Ground state of a quantum tree with eight Dirichlet ends

The wires are AB, AC, CF, DE, EH, HJ, JK, KL, KM, KN, AO, EO, FO, JO of length 1; BD, EG, FI, BO, CO, DO, HO of length 2. On each, the Hamiltonian is −d²/dx². At an end marked O, ψ = 0. At the vertices A to N, ψ is continuous and its outgoing slopes add up to zero. Bound the lowest level λ₁.

Bounds are rounded outwards (lower ones down, upper ones up), and the tabulated energies are rounded up. Gaps come from the printed bounds.

The total length is 28, and cutting EG, FI, JK, KL, KM or KN would isolate a part from O, so rearrangement onto an interval with one free end gives λ₁ ≥ π²/3136 ≥ 0.00314.

The torsion function w solves −w″ = 1. Its vertex values, named after the vertices, obey Σ(own − neighbour's)/ℓ = Σℓ/2, summed over a vertex's wires, of lengths ℓ:

6A − 2B − 2C = 3
−2A + 4B − D = 5
−2A + 5C − 2F = 4
−B + 4D − 2E = 5
−2D + 7E − G − 2H = 5
−2C + 5F − I = 4
−E + G = 2
−2E + 5H − 2J = 4
−F + I = 2
−2H + 6J − 2K = 3
−J + 4K − L − M − N = 2
−2K + 2L = 1
−2K + 2M = 1
−2K + 2N = 1

So (A, B, C, D, E, F, G, H, I, J, K, L, M, N) = (1279, 1696, 1448, 1916, 1829, 1417, 2753, 1954, 2341, 2132, 3749, 3980, 3980, 3980)/462.

wire | ℓ | w, with x from the first end | maximum | ∫w | ∫w²
AB | 1 | 1279/462 + 108x/77 − x²/2 | 3.671 at B | 109/33 | 10.98
AC | 1 | 1279/462 + 200x/231 − x²/2 | 3.143 at x = 200/231 | 3.03 | 9.22
BD | 2 | 848/231 + 26x/21 − x²/2 | 4.437 at x = 26/21 | 280/33 | 36.08
CF | 1 | 724/231 + 100x/231 − x²/2 | 3.228 at x = 100/231 | 3.18 | 10.14
DE | 1 | 958/231 + 24x/77 − x²/2 | 4.196 at x = 24/77 | 91/22 | 17.11
EG | 2 | 1829/462 + 2x − x²/2 | 5.959 at G | 10.58 | 56.73
EH | 1 | 1829/462 + 178x/231 − x²/2 | 4.256 at x = 178/231 | 4.18 | 17.46
FI | 2 | 1417/462 + 2x − x²/2 | 5.067 at I | 8.80 | 39.44
HJ | 1 | 977/231 + 409x/462 − x²/2 | 4.621 at x = 409/462 | 4.51 | 20.31
JK | 1 | 1066/231 + 4x − x²/2 | 8.115 at K | 6.45 | 42.60
KL | 1 | 3749/462 + x − x²/2 | 8.615 at L | 8.45 | 71.39
KM | 1 | 3749/462 + x − x²/2 | 8.615 at M | 8.45 | 71.39
KN | 1 | 3749/462 + x − x²/2 | 8.615 at N | 8.45 | 71.39
AO | 1 | 1279/462 − 524x/231 − x²/2 | 2.768 at A | 1.47 | 2.79
BO | 2 | 848/231 − 193x/231 − x²/2 | 3.671 at B | 4.34 | 11.70
CO | 2 | 724/231 − 131x/231 − x²/2 | 3.134 at C | 3.80 | 8.90
DO | 2 | 958/231 − 248x/231 − x²/2 | 4.147 at D | 4.81 | 14.50
EO | 1 | 1829/462 − 799x/231 − x²/2 | 3.959 at E | 2.06 | 5.56
FO | 1 | 1417/462 − 593x/231 − x²/2 | 3.067 at F | 1.62 | 3.40
HO | 2 | 977/231 − 515x/462 − x²/2 | 4.229 at H | 4.90 | 15.01
JO | 1 | 1066/231 − 1901x/462 − x²/2 | 4.615 at J | 2.39 | 7.49

For a positive function, the least value of −w″/w is a lower bound (Barta), so λ₁ ≥ 1/max w ≥ 0.1160. As a trial state, w gives λ₁ ≤ ∫w/∫w² ≈ 107.4/543.6, at most 0.1976.

Grounding one more vertex (ψ = 0 there) gives a lowest level of at most λ₂. The new torsion function peaks at 8.568 for A, 17/2 for B, 8.593 for C, 41/5 for D, 61/8 for E, 8.605 for F, 8.312 for G, 13/2 for H, 8.611 for I, 5.062 for J, 5.333 for K, 5.545 for L, 5.545 for M and 5.545 for N. With J grounded it has A = 3287/1214, B = 2136/607, C = 1884/607, D = 2222/607, E = 3717/1214, F = 3705/1214, G = 6145/1214, H = 1229/607, I = 6133/1214, K = 7/2, L = 4, M = 4, N = 4 and peaks at G, so Barta gives λ₂ ≥ 0.197.

With more digits, the energy of w is 107.39/543.60 ≈ 0.19755, and its variance is 28/543.60 − 0.19755² ≈ 0.01248. Temple's inequality needs λ₂ above that energy, so 0.197 is of no use with w. Each further step solves −v″ = w and replaces w by v. The table gives its energy and variance, and Temple's bound both with λ₂ ≥ 0.197 and with λ₂ ≥ 0.285, which an exact count of levels proves.

step | upper | variance | lower, with 0.197 | with 0.285 | smaller gap/upper | time so far
1 | 0.1976 | 0.01248 | no bound | 0.0548 | 72% | <1 ms
2 | 0.16569 | 0.00192 | 0.1043 | 0.1495 | 9.8% | 4 ms
3 | 0.1553 | 0.000579 | 0.1414 | 0.1508 | 2.9% | 7 ms
4 | 0.1522 | 0.00017 | 0.1484 | 0.1509 | 0.85% | 10 ms

With the bound on λ₂ at 1.87 times the last energy, this converges slowly. On a wire of length ℓ, a solution of energy k² is fixed by its end values, which allows an exact count. The number of levels below k² is Σ⌊kℓ/π⌋ plus the number of negative Gaussian pivots of the vertex matrix with diagonal Σ cot kℓ and off-diagonals −1/sin kℓ.

Here every kℓ is below π, so only the pivots count.

k | pivots, A to N | count
0.3884 | 7.33, 3.53, 4.70, 3.87, 6.55, 4.41, 0.706, 4.37, 0.555, 5.74, 8.56, 1.63, 1.22, 0.00056 | 0
0.3885 | 7.33, 3.53, 4.70, 3.87, 6.55, 4.40, 0.706, 4.37, 0.555, 5.73, 8.56, 1.63, 1.22, −0.00018 | 1

The count alone gives 0.150854 ≤ λ₁ ≤ 0.150933. The iteration's best lower bound is sharper, so in all 0.1509 ≤ λ₁ ≤ 0.150933.